Sharing the kinetic energy among the terms of the Cornell potential for strangeonium

In the continuum in three dimensions, H = −2∇² + V(r), in GeV and GeV⁻¹, for two quarks of mass 0.5, with V(r) = −0.25/r + 0.2r. Bound the lowest level E for ℓ = 0, ℓ = 1 and ℓ = 3 by splitting H into two one-term problems. Errors, in brackets, are relative to the kinetic energy.

Bounds are rounded outwards (lower ones down, upper ones up), and the scaled levels ε are rounded down. Errors come from the printed numbers.

Give each term a share x of T = −2∇². The lowest level of a sum is at least the sum of the lowest levels, which by scaling are 0.03125ε/x for −0.25/r and 2·0.1^(2/3) x^(1/3) ε for 0.2r. Each ε is the level for coefficients of unit size. It depends on λ, where the centrifugal term is (λ² − ¼)/r². For −1/r, ε = −1/(1 + 2λ)². Validated node counts bound ε from below in the other cases. The best shares make ⟨T⟩ equal in the pieces' own ground states. Next, λ²/r² can have its own shares y, so that a piece's kinetic part is proportional to x(−d²/dr² − 1/(4r²)) + yλ²/r², and its own λ is λ√(y/x). The best y make the pieces agree on ⟨1/r²⟩ too. Moments are uncertified, as is a piece's slack, which is its energy in the true state minus its lowest level. Errors are measured from the middle of the true level's interval.

For ℓ = 0, λ = 0.5, and the true level has 0.907573 < E < 0.907574, ⟨T⟩ ≈ 0.371 and ⟨1/r²⟩ ≈ 0.280. With ε = −0.25 and 2.3381, equal shares give −0.01563 + 0.79962, or E ≥ 0.783 (34%), and ⟨T⟩ ≈ 0.0313 and 0.533. Shares 0.145 and 0.855 give −0.05388 + 0.95620, or E ≥ 0.9023 (1.4%), with ⟨T⟩ ≈ 0.372 and 0.373, and ⟨1/r²⟩ ≈ 0.372 and 0.269. With both kinds of share:
term | x | y | own λ | ε | level | ⟨1/r²⟩ | share of slack
−0.25/r | 0.086 | 0.23 | 0.81768 | −0.143986 | −0.05232 | 0.282 | 90%
0.2r | 0.914 | 0.77 | 0.45893 | 2.29168 | 0.95830 | 0.283 | 10%
This sums to E ≥ 0.9059 (0.45%), so y removes 68% of the error. The radial function exp(−½(r/b)²) has ⟨H⟩ ≈ 3/b² − 0.282095/b + 0.225676b. At b = 2.85 that is 0.36934 − 0.09898 + 0.64318, so E ≤ 0.9136 (1.6%). The radial function exp(−½(r/b)^1.7) has ⟨H⟩ ≈ 2.219756/b² − 0.250616/b + 0.26131b. At b = 2.45 that is 0.369805 − 0.102292 + 0.640209, so E ≤ 0.90773 (0.042%).

For ℓ = 1, λ = 1.5, and the true level has 1.3881791 < E < 1.3881792, ⟨T⟩ ≈ 0.503 and ⟨1/r²⟩ ≈ 0.0712. With ε = −0.0625 and 3.36125, equal shares give −0.0039 + 1.1495, or E ≥ 1.145 (48%), and ⟨T⟩ ≈ 0.00781 and 0.766. Shares 0.0623 and 0.9377 give −0.03135 + 1.41759, or E ≥ 1.3862 (0.39%), with ⟨T⟩ ≈ 0.503 and 0.504, and ⟨1/r²⟩ ≈ 0.0839 and 0.0706. With both kinds of share:
term | x | y | own λ | ε | level | ⟨1/r²⟩
−0.25/r | 0.027 | 0.0798 | 2.5788 | −0.0263748 | −0.030526 | 0.0712
0.2r | 0.973 | 0.9202 | 1.4587 | 3.32225 | 1.418513 | 0.0713
This sums to E ≥ 1.38798 (0.040%), so y removes 90% of the error. The radial function r exp(−½(r/b)^1.7) has ⟨H⟩ ≈ 3.430801/b² − 0.1589542/b + 0.36224648b. At b = 2.61 that is 0.5036334 − 0.0609020 + 0.9454633, so E ≤ 1.388195 (0.0032%).

For ℓ = 3, λ = 3.5, and the true level has 2.1392297 < E < 2.1392298, ⟨T⟩ ≈ 0.738 and ⟨1/r²⟩ ≈ 0.0242. With ε = −0.015625 and 5.05092, equal shares give −0.0010 + 1.7274, or E ≥ 1.726 (56%), and ⟨T⟩ ≈ 0.00195 and 1.15. Shares 0.0257 and 0.9743 give −0.0189993 + 2.1575691, or E ≥ 2.13856 (0.091%), with ⟨T⟩ ≈ 0.739 and 0.738, and ⟨1/r²⟩ ≈ 0.0264 and 0.0241. With both kinds of share:
term | x | y | own λ | ε | level | ⟨1/r²⟩
−0.25/r | 0.0098 | 0.0291 | 6.0312 | −0.00586082 | −0.0186888 | 0.0242
0.2r | 0.9902 | 0.9709 | 3.4657 | 5.02449 | 2.1578916 | 0.0242
This sums to E ≥ 2.139202 (0.0038%), so y removes 96% of the error. The radial function r³ exp(−½(r/b)^1.7) has ⟨H⟩ ≈ 5.62468454/b² − 0.10312312/b + 0.521104844b. At b = 2.76 that is 0.73838014 − 0.03736345 + 1.43824937, so E ≤ 2.139267 (0.0050%).